Bazley's bounds for two particles in a three-dimensional trap, with dipolar repulsion

Two particles in ℝ³ have H = ½(p₁² + p₂² + r₁² + r₂²) + V in oscillator units, with V = 3/r³ at distance r. E is the lowest level with relative angular momentum 0 (as for bosons) and an unexcited centre of mass.

Bounds are rounded outwards (lower ones down, upper ones up). Gaps come from the printed numbers.

Write the state as f(r) times the free exp(−r²/4). On f, H = 3 + K + V, and means ⟨…⟩ have the weight r² exp(−r²/2). Here Krᵏ = k rᵏ − k(k + 1) rᵏ⁻², so Kr² = −6 + 2r² and Kr⁴ = −20r² + 4r⁴. ⟨Krᵏ⟩ = 0 and ⟨r⟩ = μ = 2√(2/π) ≈ 1.595769 give ⟨r²⟩ = 3, ⟨r³⟩ = 4μ, ⟨r⁴⟩ = 15, ⟨r⁵⟩ = 24μ, ⟨r⁶⟩ = 105, ⟨r⁷⟩ = 192μ, ⟨r⁸⟩ = 945, ⟨r⁹⟩ = 1920μ and ⟨r¹¹⟩ = 23040μ.

K has eigenfunctions f₀ = 1, f₁ = 1 − (1/3)r² and f₂ = 1 − (2/3)r² + (1/15)r⁴, at 0, 2 and 4, and ⟨f₁²⟩ = ⟨1 − (2/3)r² + (1/9)r⁴⟩ = 1 − 2 + 5/3 = 2/3 and ⟨f₂²⟩ = ⟨1 − (4/3)r² + (26/45)r⁴ − (4/45)r⁶ + (1/225)r⁸⟩ = 1 − 4 + 26/3 − 28/3 + 21/5 = 8/15. If P projects on the first n, Schwarz's inequality gives Bazley's V ≥ P(PV⁻¹P)⁻¹P. K plus this smaller operator is an n × n matrix with all other levels untouched, so its levels are lower bounds. V⁻¹ = r³/3 needs
⟨f₀|r³|f₀⟩ = ⟨r³⟩ = 4μ
⟨f₀|r³|f₁⟩ = ⟨r³ − (1/3)r⁵⟩ = 4μ − 8μ = −4μ
⟨f₁|r³|f₁⟩ = ⟨r³ − (2/3)r⁵ + (1/9)r⁷⟩ = 4μ − 16μ + (64/3)μ = (28/3)μ
⟨f₀|r³|f₂⟩ = ⟨r³ − (2/3)r⁵ + (1/15)r⁷⟩ = 4μ − 16μ + (64/5)μ = (4/5)μ
⟨f₁|r³|f₂⟩ = ⟨r³ − r⁵ + (13/45)r⁷ − (1/45)r⁹⟩ = 4μ − 24μ + (832/15)μ − (128/3)μ = −(36/5)μ
⟨f₂|r³|f₂⟩ = ⟨r³ − (4/3)r⁵ + (26/45)r⁷ − (4/45)r⁹ + (1/225)r¹¹⟩ = 4μ − 32μ + (1664/15)μ − (512/3)μ + (512/5)μ = (44/3)μ.
Normalized, V⁻¹ ≈ [[2.128, −2.606, 0.5827], [−2.606, 7.447, −6.423], [0.5827, −6.423, 14.63]], which is inverted before rounding.
n = 1 gives the level 3/(4μ) ≈ 0.470 < 2, so E − 3 ≥ 0.469.
For n = 2, inverting and adding K gives [[0.8225, 0.2878], [0.2878, 2.2350]], with lowest eigenvalue 1.52875 − √(0.70625² + 0.2878²) ≈ 0.766 < 4, so E − 3 ≥ 0.766.
For n = 3, inverting and adding K gives [[1.098, 0.558, 0.201], [0.558, 2.499, 0.197], [0.201, 0.197, 4.147]], with lowest eigenvalue 0.898 < 6, so E − 3 ≥ 0.898.

Against the weight's r², ⟨r⁻³⟩ diverges, so first-order theory gives no upper bound. Here are the bounds on E − 3, with gaps relative to V's shift of this level, about 1.02.
n | lower | below the final upper bound
1 | 0.469 | 54%
2 | 0.766 | 25%
4 | 0.954 | 6.1%
8 | 1.0072 | 0.87%
16 | 1.01544 | 0.060%
32 | 1.015981 | 0.0072%
The last step divides the gap by 0.060/0.0072 ≈ 8.3. Inner projections and Rayleigh–Ritz on 24 powers of r, odd ones included and the trial ones starting at r (0.23 s), give 1.01605452 ≤ E − 3 ≤ 1.01605470. Altogether 4.01605452 ≤ E ≤ 4.01605470.